Beyond T2 with three-electron density matrices: 1,4-diazabutadiene (HNCHCHNH), (10e, 8o)

The model geometry is planar C2h, with these bond lengths in Å: C1–N1, C2–N2 1.26; C1–C2 1.48; N1–H1, N2–H4 1.02; C1–H2, C2–H3 1.09. Angles: N1–C1–C2 127°, H2–C1–C2 116°, H1–N1–C1 115°. Dihedrals: N1–C1–C2–N2 180°, H1–N1–C1–C2 0°. H is the Coulomb Hamiltonian of 10 electrons in the 8 natural orbitals of a ¹Ag CASSCF/cc-pVDZ solution, with 10 inner orbitals (5 ag, 5 bu) kept full. This finite model is defined by its integrals in double precision, and its lower bounds say nothing about the continuum.

Orbitals (C2h labels; main atomic weights):
1 (ag): σ(C1–C2); C 2p 52%, C 2s 43%
2 (ag): σ(C–N); N 2p 70%, C 2p 24%
3 (bu): σ(C–N); N 2p 64%, C 2p 21%
4 (au): π(C–N, C–C); C 2p 58%, N 2p 42%
5 (bg): π(C–N); N 2p 67%, C 2p 32%
6 (au): π*(C–N); N 2p 58%, C 2p 42%
7 (bg): π*(C–N, C–C); C 2p 66%, N 2p 33%
8 (bu): σ*(C–N, C–C); C 2s 37%, N 2p 27%, C 2p 22%

The determinant Φ with occupations |22222000⟩ lies at −186.9317 hartree. E is H's lowest singlet eigenvalue, in millihartree (mEh) from there, and −E will be called the correlation energy. How much of the gap that the two-electron conditions leave do the four three-electron conditions close, and which of them matter?

Energy bounds are rounded outwards (lower ones down, upper ones up). The gaps and percentages that follow come from the printed numbers, except the last sentence's shares, which are rounded to add up to 100%.

⟨H⟩ is linear in the one- and two-electron density matrices (the moments), so its minimum under conditions that every state obeys is a lower bound, here certified in interval arithmetic. The minimizing moments are called the optimum. With annihilators a, occupations n = a†a and their total N, ⟨B†B⟩ ≥ 0 for any linear combination B of monomials aa (D), a†a† (Q) or a†a (G). For aaa (T1) or a†aa (T2), the three-electron terms cancel in ⟨B†B + BB†⟩ ≥ 0. The moments are spin-invariant, and obey the sum rules ⟨X(N − 10)⟩ = ⟨XS_z⟩ = 0 for X = 1 or a†a.

Full CI (312 ¹Ag functions) gives a state Ψ with the leading weights |22222000⟩ 0.913, |22211110⟩ 0.030, |22220200⟩ 0.023, |22202200⟩ 0.0080, |22202020⟩ 0.0044, |21221101⟩ 0.0044. Ψ proves E ≤ −95.5592 and is numerically exact, so a lower bound's gap to that is its own slack. With two-electron moments alone:
conditions | E ≥ | gap | gap over −E | seconds
DQG | −106.42 | 10.8608 | 11% | 0.2
DQG+T1 | −102.33 | 6.7708 | 7.1% | 0.4
DQG+T1+T2 | −95.840 | 0.2808 | 0.29% | 2.2

T1 and T2 each ask only that a sum of two squares be positive. With three-electron moments as further unknowns, each square can be held positive alone: ⟨B†B⟩ ≥ 0 for B of type aaa (D3) and a†a†a† (Q3), which add up to T1, and a†aa (E3) and a†a†a (F3), which add up to T2. The sum rules, now also with X = a†a†aa, tie the 120 electron triples to the 45 pairs. The unknowns grow from 316 to 4,348, and the new conditions are matrices of these sizes, by spatial symmetry.
operators | ag | bg | au | bu
D3, Q3, spin 1/2 | 42 | 42 | 42 | 42
D3, Q3, spin 3/2 | 14 | 14 | 14 | 14
E3, F3, spin 1/2 | 128 | 128 | 128 | 128
E3, F3, spin 3/2 | 56 | 56 | 56 | 56

Each line below adds some of them to DQG+T1+T2. An eigenvalue is the least value of a condition's mean square over B with coefficients of norm 1, and the last column has those below −10⁻⁵ of the conditions left out, at the optimum found. That optimum is uncertified. Its three-electron moments do not enter ⟨H⟩ and need not be unique, so one violated inequality can sometimes be mended at no cost, even where the whole condition cannot.
added | E ≥ | gap over −E | share of the DQG+T1+T2 gap closed | seconds | eigenvalues
D3 and Q3 | −95.839 | 0.29% | 0.4% | 95 | E3 −0.0022, F3 −0.0016
E3 | −95.810 | 0.26% | 11% | 87 | Q3 −0.00069, F3 −0.0011
F3 | −95.6158 | 0.059% | 80% | 93 | D3 −0.00008, Q3 −0.00002, E3 −0.00028
E3 and F3 | −95.5813 | 0.023% | 92% | 105 | Q3 −0.00001
all four | −95.5790 | 0.021% | 93% | 106 | –

With D3 and Q3, the optimum violates E3, for example on orbitals 2, 3 [σ(C–N)], 6 [π*(C–N)], 7 [π*(C–N, C–C)] and 8 [σ*(C–N, C–C)]. Take B₁ = a†₃↓a₈↑a₇↓ and B₂ = a†₂↓a₈↑a₆↓.
rounded mean of | Ψ | optimum
B₁†B₁ = (1−n₃↓)n₇↓n₈↑ = n₇↓n₈↑ − n₃↓n₇↓n₈↑ | 0.00017 | 0.00022
B₂†B₂ = (1−n₂↓)n₆↓n₈↑ | 0.00016 | 0.00015
B₁†B₂ = −n₈↑a†₂↓a†₇↓a₆↓a₃↓ | −0.00011 | −0.00023
In the last column the cross term's size exceeds the Cauchy–Schwarz limit √(0.00022×0.00015) = 0.00018. For B = B₁ + B₂, ⟨B†B⟩ = 0.00022 + 0.00015 − 2×0.00023 = −0.00009, against 0.00011 in Ψ. T2 lets this pass, because the optimum's ⟨BB†⟩ is about 1.9, which makes up for it. Imposing this 2×2 block alone gains next to nothing.

With E3, the optimum violates F3, for example on orbitals 1 [σ(C1–C2)] and 2, 3 [σ(C–N)]. Take B₁ = a†₁↓a†₂↑a₃↓ and B₂ = a†₁↓a†₃↑a₂↓.
rounded mean of | Ψ | optimum
B₁†B₁ = (1−n₁↓)(1−n₂↑)n₃↓ = n₃↓ − n₁↓n₃↓ − n₂↑n₃↓ + n₁↓n₂↑n₃↓ | 0.00003 | 0.00000
B₂†B₂ = (1−n₁↓)n₂↓(1−n₃↑) | 0.00007 | −0.00007
B₁†B₂ = −(1−n₁↓)a†₃↑a†₃↓a₂↓a₂↑ | 0.00000 | −0.00023
The last column's −0.00007 for B₂ is already impossible, and the cross term makes it worse. For B = B₁ + B₂, ⟨B†B⟩ = 0.00000 − 0.00007 − 2×0.00023 = −0.00053, against 0.00010 in Ψ. T2 lets this pass, because the optimum's ⟨BB†⟩ is about 0.0072, which makes up for it. Imposing this 2×2 block alone gains next to nothing.

The optima can be compared with Ψ. In this selection, n with no arrow counts both spins, and S is an orbital's spin.
rounded mean of | Ψ | all four | DQG+T1+T2 | DQG
n₁ | 1.997 | 1.997 | 1.996 | 1.994
n₂ | 1.992 | 1.992 | 1.992 | 1.986
n₃ | 1.991 | 1.991 | 1.991 | 1.986
n₄ | 1.937 | 1.937 | 1.937 | 1.935
n₅ | 1.904 | 1.904 | 1.904 | 1.893
n₆ | 0.104 | 0.105 | 0.105 | 0.125
n₇ | 0.056 | 0.056 | 0.056 | 0.061
n₈ | 0.019 | 0.019 | 0.019 | 0.021
a†₆↑a†₆↓a₅↓a₅↑ | −0.147 | −0.148 | −0.148 | −0.172
a†₆↑a†₆↓a₄↓a₄↑ | −0.088 | −0.088 | −0.088 | −0.078
a†₇↑a†₇↓a₄↓a₄↑ | −0.069 | −0.069 | −0.070 | −0.093
S₆·S₇ | −0.022 | −0.022 | −0.022 | −0.017
S₄·S₅ | −0.022 | −0.022 | −0.022 | −0.017

So −95.5790 ≤ E ≤ −95.5592. The three-electron conditions divide the gap by about 0.2808/0.0198 = 14, for 48 times the run time. What is left is the sum of the certificate's squares in Ψ. In the one found, before rounding, F3 holds 52%, E3 holds 43% and Q3 holds 5%.